Quantum Max Cut on a graph with 7 vertices and 9 edges

On 7 qubits, hᵢⱼ = (1 − SWAPᵢⱼ)/2 projects on a singlet. Bound the top eigenvalue λ of Σ hᵢⱼ over the 9 edges 1–2, 2–3, 2–4, 2–5, 2–6, 2–7, 3–4, 5–6, 6–7.

Bounds are rounded outwards (lower ones down, upper ones up). Percentages come from the printed bounds, and the share of λ that the matching achieves is rounded down.

Any state's score bounds λ from below. A maximum cut, {1,3,4,5,7} | {2,6}, misses 2–6, 3–4, and scores 7/2 as a product state. Singlets on the matching 2–7, 3–4, 5–6 leave 1/4 on the other edges, and score 3 + 6/4 = 4.5.

From above, a star of d edges has Σh ≤ (d+1)/2, so the positive parts of 2⟨h⟩ − 1 form a fractional matching. Its dual, yᵢ + yⱼ ≥ 1 with y = 1 on {2,3,6} (0 elsewhere), gives λ ≤ (9 + 3)/2 = 6.

Squares of Hermitian operators are nonnegative, and expand by h² = h and {hᵢⱼ, hᵢₖ} = (hᵢⱼ + hᵢₖ − hⱼₖ)/2.
  (7 − 4h₁₂ − 3(h₂₅ + h₂₇) − h₂₆)² = 49 − 26h₁₂ − 21(h₂₅ + h₂₇) − 8h₂₆ − 6(h₁₅ + h₁₇) − 2h₁₆ − 1.5(h₅₆ + h₆₇) − 4.5h₅₇, weight 7
  (5 − 2h₂₆ − 3(h₅₆ + h₆₇))² = 25 − 10h₂₆ − 13.5(h₅₆ + h₆₇) − 3(h₂₅ + h₂₇) − 4.5h₅₇, weight 13
  (3 − 2(h₂₃ + h₂₄ + h₃₄))² = 9 − 6(h₂₃ + h₂₄ + h₃₄), weight 31
The weighted sum is ≥ 0, with constant 7×49 + 13×25 + 31×9 = 947. Dropping non-edges, each coefficient of −h should reach 186:
  1–2: 7×26 = 182, short by 4
  2–3, 2–4: 31×6 = 186
  2–5, 2–7: 7×21 + 13×3 = 186
  2–6: 7×8 + 13×10 = 186
  3–4: 31×6 = 186
  5–6, 6–7: 7×1.5 + 13×13.5 = 186
Since h ≤ 1, λ ≤ (947 + 4)/186 < 5.1130.

Diagonalization certifies 4.99999 ≤ λ ≤ 5.00001. Measured from the lower end, the stars are 20% off and these squares 2.3%. At level k of a hierarchy, a semidefinite program finds the best sum of squares of degree-k polynomials in Paulis or swaps:
  Pauli level 1 (12 moments): λ ≤ 6.3751, 28% off
  swap level 1 (53 moments): λ ≤ 5.00001, <0.001% off
  Pauli level 2 (53 moments): λ ≤ 5.00001, <0.001% off
  swap level 2 (89 moments, 0.4 s): λ ≤ 5.00001, <0.001% off

Total spin 7/2 scores 0. For each lower total spin S, the top eigenvalue, and its bound from swap level 1 with ⟨hS²⟩ = S(S+1)⟨h⟩ imposed:
  S = 5/2, irrep [6,1], dimension 7 − 1 = 6: 3.5; bound 3.501
  S = 3/2, irrep [5,2], dimension 21 − 7 = 14: 4.5; bound 4.501
  S = 1/2, irrep [4,3], dimension 35 − 21 = 14: 5; bound 5.001
Only S = 1/2 has a bound reaching λ.

By the printed squares alone, the matching achieves 4.5/5.1130 ≥ 88.0% of λ.